Completing the square for an oscillator with a non-polynomial term in two dimensions

(a) A particle in two dimensions has H = −∇² + V with V = r² + 1/√(1 + r²) (ħ²/2m = 1). E₀ is its lowest energy with angular momentum ℓ = 2. Bound E₀ from below by factorizing H, and from above by a trial state.
(b) As in (a), with V = 4r² + 1/√(1 + r²).
(c) As in (a), with V = 9r² + 1/√(1 + r²).

Bounds are rounded outwards (lower ones down, upper ones up). Gaps, and the percentages by which bounds miss, come from the rounded numbers as printed.

(a) Writing ψ = r²e^(2iθ)f(r) makes f a radial function in 6 dimensions, with ∇²f = f″ + 5f′/r and weight r⁵. Put y = 1/√(1 + r²) ∈ (0, 1], so that y′ = −ry³, r² = 1/y² − 1 and V = 1/y² − 1 + y.

For real W(r), integrating ‖f′ + Wf‖² by parts gives H = A†A + U, with A = d/dr + W and U = V + div W − W², where div W = W′ + 5W/r. As A†A ≥ 0, E₀ ≥ inf U, and a number lies under U if the difference can be written with no negative term.

With W = ar, U = (1 − a²)/y² + a² + 6a − 1 + y, and inf U is largest near a = 0.969. For W = 29r/30,
  div W = 29/5 and W² = 841/(900y²) − 841/900
  U = 59/(900y²) + 5161/900 + y
  y²(U − 812/125) = 59/900 − 3427y²/4500 + y³ = (y − 1/2)²(103/2700 + y) + (676/3375)(y − 55/104)² ≥ 0
so E₀ ≥ 812/125 = 6.496.

With W = r(a + by), U = (1 − a²)/y² − 2ab/y + a² − b² + 6a − 1 + (2ab + 5b + 1)y + b²y² + by³, and inf U is largest near a = 1.00 and b = −0.0658. For W = r(1 − y/15),
  div W = 6 − y/3 − y³/15 and W² = 1/y² − 2/(15y) − 224/225 + 2y/15 − y²/225
  U = 2/(15y) + 1349/225 + 8y/15 + y²/225 − y³/15
  y(U − 163/25) = 2/15 − 118y/225 + 8y²/15 + y³/225 − y⁴/15 = (y − 1/2)²[(1 − y)(29/225 + y/15) + 152/675] + (361/2700)(y − 11/19)² ≥ 0
so E₀ ≥ 163/25 = 6.52.

Upper bound. The mean energy of any trial state is at least E₀. Take f = φ = y⁵, so that f′/φ = −5ry². Averaging over the normalized φ², ⟨yⁿ⁺²⟩/⟨yⁿ⟩ = (n + 4)/(n + 10) and ⟨y⟩ = 64/105 (a ratio of beta functions), so ⟨1/y²⟩ = 4, ⟨y⟩ = 64/105, ⟨y²⟩ = 2/5 and ⟨y⁴⟩ = 1/5. Then
  kinetic = ⟨25y² − 25y⁴⟩ = 10 − 5 = 5
  potential = ⟨1/y² − 1 + y⟩ = 4 − 1 + 64/105 = 379/105
and E₀ ≤ 5 + 379/105 = 904/105 < 8.610.

So 6.520 ≤ E₀ ≤ 8.610, a gap of 38% of the height above the bottom of the well (5.53). Numerically (uncertified) E₀ ≈ 6.5313. On the same scale the lower bounds 6.496 and 6.520 miss it by 0.64% and 0.20%, and the upper by 38%. In the numerical state, and for the last W, ⟨A†A⟩ makes up under 1% of E₀ − 163/25 and ⟨U − 163/25⟩ the rest.

(b) Put y = 1/√(1 + r²) ∈ (0, 1], so that y′ = −ry³, r² = 1/y² − 1 and V = 4/y² − 4 + y.

With W = ar, U = (4 − a²)/y² + a² + 6a − 4 + y, and inf U is largest near a = 1.97. For W = 59r/30,
  div W = 59/5 and W² = 3481/(900y²) − 3481/900
  U = 119/(900y²) + 10501/900 + y
  y²(U − 1263/100) = 119/900 − 433y²/450 + y³ = y(y − 13/20)² + (76/225)(y − 5/8)² + (1/3600)(1 − y) ≥ 0
so E₀ ≥ 1263/100 = 12.63.

Upper bound. Take f = φ = y⁶, so that f′/φ = −6ry². Averaging over the normalized φ², ⟨yⁿ⁺²⟩/⟨yⁿ⟩ = (n + 6)/(n + 12) and ⟨y⟩ = 160/231 (a ratio of beta functions), so ⟨1/y²⟩ = 5/2, ⟨y⟩ = 160/231, ⟨y²⟩ = 1/2 and ⟨y⁴⟩ = 2/7. Then
  kinetic = ⟨36y² − 36y⁴⟩ = 18 − 72/7 = 54/7
  potential = ⟨4/y² − 4 + y⟩ = 10 − 4 + 160/231 = 1546/231
and E₀ ≤ 54/7 + 1546/231 = 3328/231 < 14.41.

So 12.63 ≤ E₀ ≤ 14.41, a gap of 15% of the height above the bottom of the well (11.7). Numerically (uncertified) E₀ ≈ 12.657. On the same scale the lower bound misses it by 0.23%, and the upper by 15%. In the numerical state, ⟨A†A⟩ makes up under 1% of E₀ − 1263/100 and ⟨U − 1263/100⟩ the rest.

(c) Put y = 1/√(1 + r²) ∈ (0, 1], so that y′ = −ry³, r² = 1/y² − 1 and V = 9/y² − 9 + y.

With W = ar, U = (9 − a²)/y² + a² + 6a − 9 + y, and inf U is largest near a = 2.97. For W = 119r/40,
  div W = 357/20 and W² = 14161/(1600y²) − 14161/1600
  U = 239/(1600y²) + 28321/1600 + y
  y²(U − 29921/1600) = 239/1600 − y² + y³ = (y − 2/3)²(1/3 + y) + 53/43200 ≥ 0
so E₀ ≥ 29921/1600 > 18.70.

Upper bound. Take f = φ = y⁸, so that f′/φ = −8ry². Averaging over the normalized φ², ⟨yⁿ⁺²⟩/⟨yⁿ⟩ = (n + 10)/(n + 16) and ⟨y⟩ = 112/143 (a ratio of beta functions), so ⟨1/y²⟩ = 7/4, ⟨y⟩ = 112/143, ⟨y²⟩ = 5/8 and ⟨y⁴⟩ = 5/12. Then
  kinetic = ⟨64y² − 64y⁴⟩ = 40 − 80/3 = 40/3
  potential = ⟨9/y² − 9 + y⟩ = 63/4 − 9 + 112/143 = 4309/572
and E₀ ≤ 40/3 + 4309/572 = 35807/1716 < 20.87.

So 18.70 ≤ E₀ ≤ 20.87, a gap of 12% of the height above the bottom of the well (17.7). Numerically (uncertified) E₀ ≈ 18.726. On the same scale the lower bound misses it by 0.15%, and the upper by 12%. In the numerical state, ⟨A†A⟩ makes up under 1% of E₀ − 29921/1600 and ⟨U − 29921/1600⟩ the rest.